The dipole moment μ_z of ClBS from energy bounds alone

ClBS is linear, in the order Cl–B–S along z. It has Cl–B = 1.69 Å and B–S = 1.62 Å. Ĥ is the Coulomb Hamiltonian of 10 electrons (28 more are frozen) in 9 orbitals: 3π⁴ 11σ² 4π⁴ of Hartree–Fock (RHF) in cc-pVDZ, and the 4 virtual combinations closest to the STO-3G space. Its rounded integrals define a finite-basis problem, not the continuum one. Energies are in mEh, with totals counted from E(RHF) = −881.786 Eh. The Fock levels are 3π −546 (86% on Cl), 11σ −529 (73% on S), 4π −394 (75% on S), 5π 201 (72% on B), 12σ 311 (56% on B) and 13σ 741 (53% on B). Percentages are uncertified weights of orbitals on atoms and, below, of vectors in excitations i → a of the RHF determinant (only the largest are listed).

ψ is the lowest of 1386 ¹A₁ states (in C₂v), and A is the dipole moment μ_z, Σqz over all charges q, about the centre of nuclear charge (in D). Operators are projected on these states. Enclose ⟨A⟩ in ψ from the concavity of the lowest energy of Ĥ + λA, using a sharp floor under the second level and these trial states, found anew at each λ in fixed orbitals: Ritz vectors in the Hartree–Fock determinant's Krylov spaces. Bounds are rounded outwards. Widths are taken from the printed bounds; other table entries, intermediate steps and diagnostics use unrounded values.

As exceptions, the worked example's bounds on ⟨A⟩, its δ, each λ* and ratios quoted in the text come from the printed numbers. The Ritz bound U is rounded up, and Temple's L down.

Shell by shell, RHF gives 8.885 (frozen electrons) + 4×6.449 (3π) − 2×7.193 (11σ) − 4×5.576 (4π) ≈ −2.01. A's spectrum lies between A₋ = −48.4 and A₊ = 45.2. With ψ as a trial state, the lowest ¹A₁ level of Ĥ + λ(A + 2) obeys E₀(λ) ≤ E₀(0) + λ(⟨A⟩ + 2). So ⟨A⟩ is enclosed by a Ritz bound U ≥ E₀(0) and Temple's L = E − σ²/(β − E) ≤ E₀(±λ), where E and σ are a trial state's mean energy and spread. β is the second level (at λ = 0, 93% 4π → 5π) rounded down, and is proved by an untimed Cholesky factorization after lifting the lowest state. λ is in mEh per D.

Krylov 4 (4 functions) has U = −50.99. At λ = 5, L = −50.058 − 36.787²/(239 + 50.058) ≈ −54.74, so ⟨A⟩ ≥ −2 + (−54.74 + 50.99)/5 ≈ −2.8. At λ = −10, L = −66.970 − 57.568²/(200 + 66.970) ≈ −79.39, so ⟨A⟩ ≤ −2 + (−50.99 + 79.39)/10 ≈ 0.9.
λ | E | σ | β | L | ⟨A⟩
−50 | −304.81 | 162 | −64 | −413.19 | ≤ 5.3
−20 | −101.59 | 72.1 | 157 | −121.69 | ≤ 1.6
−10 | −66.97 | 57.6 | 200 | −79.39 | ≤ 0.9
−5 | −56.60 | 48.5 | 217 | −65.21 | ≤ 0.9
−2 | −52.67 | 43.0 | 225 | −59.33 | ≤ 2.2
0 | −51.00 | 39.9 | 230 | −56.66 | –
1 | −50.44 | 38.6 | 232 | −55.73 | ≥ −6.8
2 | −50.07 | 37.6 | 234 | −55.07 | ≥ −4.1
5 | −50.06 | 36.8 | 239 | −54.74 | ≥ −2.8
10 | −53.65 | 43.5 | 243 | −60.02 | ≥ −3.0
20 | −74.90 | 81.0 | 217 | −97.36 | ≥ −4.4

Summed over excited states, the uncertified curvature −E₀″(0) is χ = 2×4.08²/396 (74% 4π → 5π) + 2×1.73²/521 (84% 3π → 5π) + 2×5.09²/582 (77% 11σ → 12σ) + … ≈ 0.200. If the uncertainty δ = U − L(0) = 5.67 and χ stayed constant, ±λ would give a width of 2δ/λ + χλ, which is least, 3.0, at λ* = √(11.34/0.200) ≈ 7.5. Of the actual 3.7, rounding aside, about 50% comes from the errors of L, 41% from curvature and the rest from the error of U. Upper bounds E cannot replace L: doing so at λ = ±0.5 would claim [−1.399, −1.306], and miss the true −1.256.

For each trial space, trying round λ in a range set by λ*, the excitation gap and A's spread, and with the width in units of 0.753, the distance from RHF's −2.009 to the uncertified true −1.256:
trial | dimension | ms each | δ | λ* | best λ tried | lower | upper | width
RHF | 1 | <0.1 | 290 | 54 | ±20 | −25 | 29 | 72
Krylov 2 | 2 | 4 | 49 | 22 | ±20 | −8 | 6 | 19
Krylov 4 | 4 | 8 | 5.7 | 7.5 | 5, −10 | −2.8 | 0.9 | 4.9
Krylov 6 | 6 | 11 | 1.1 | 3.3 | 2, −5 | −2.0 | −0.4 | 2.1
Krylov 8 | 8 | 15 | 0.24 | 1.5 | ±2 | −1.57 | −0.91 | 0.88
Krylov 12 | 12 | 24 | 0.0042 | 0.20 | ±0.2 | −1.297 | −1.214 | 0.11
Krylov 16 | 16 | 31 | 9.6×10⁻⁵ | 0.031 | ±0.02 | −1.263 | −1.249 | 0.019

From Krylov 4 to Krylov 16, δ shrinks 59000-fold and the width 260-fold. The RHF value, −2.0095, is first excluded by Krylov 6, and Krylov 16 proves that correlation in this space raises ⟨A⟩ by 0.746 to 0.761 D. ⟨A⟩ is negative, as Krylov 6 is the first to prove, so that the S end is the negative one. Of the uncertified shift, 0.753, changes of occupation (chiefly 3π −0.011, 11σ −0.018, 4π −0.064, 5π +0.075 and 12σ +0.009) supply 0.280. The other 0.473 is off-diagonal, A_pq times the density matrix, with its largest terms from 4π–5π (4×3.45×0.0369 ≈ 0.51) and 3π–4π (4×3.14×0.00901 ≈ 0.11).

Varying B–S, with new orbitals but λ kept near its best value above, Krylov 16 gives:
B–S | RHF value | β − U | δ | λ | lower | upper
1.40 Å | −0.62 | 363 | 1.5×10⁻⁵ | ±0.02 | −0.1706 | −0.1658
1.62 Å | −2.01 | 282 | 9.6×10⁻⁵ | ±0.02 | −1.263 | −1.249
1.90 Å | −3.63 | 205 | 0.00050 | ±0.05 | −2.520 | −2.485
2.20 Å | −4.78 | 149 | 0.0041 | ±0.2 | −3.69 | −3.57
2.60 Å | −4.66 | 100 | 0.23 | ±0.2 | −5.5 | −3.1

So ⟨A⟩ falls at each step up to 2.20 Å.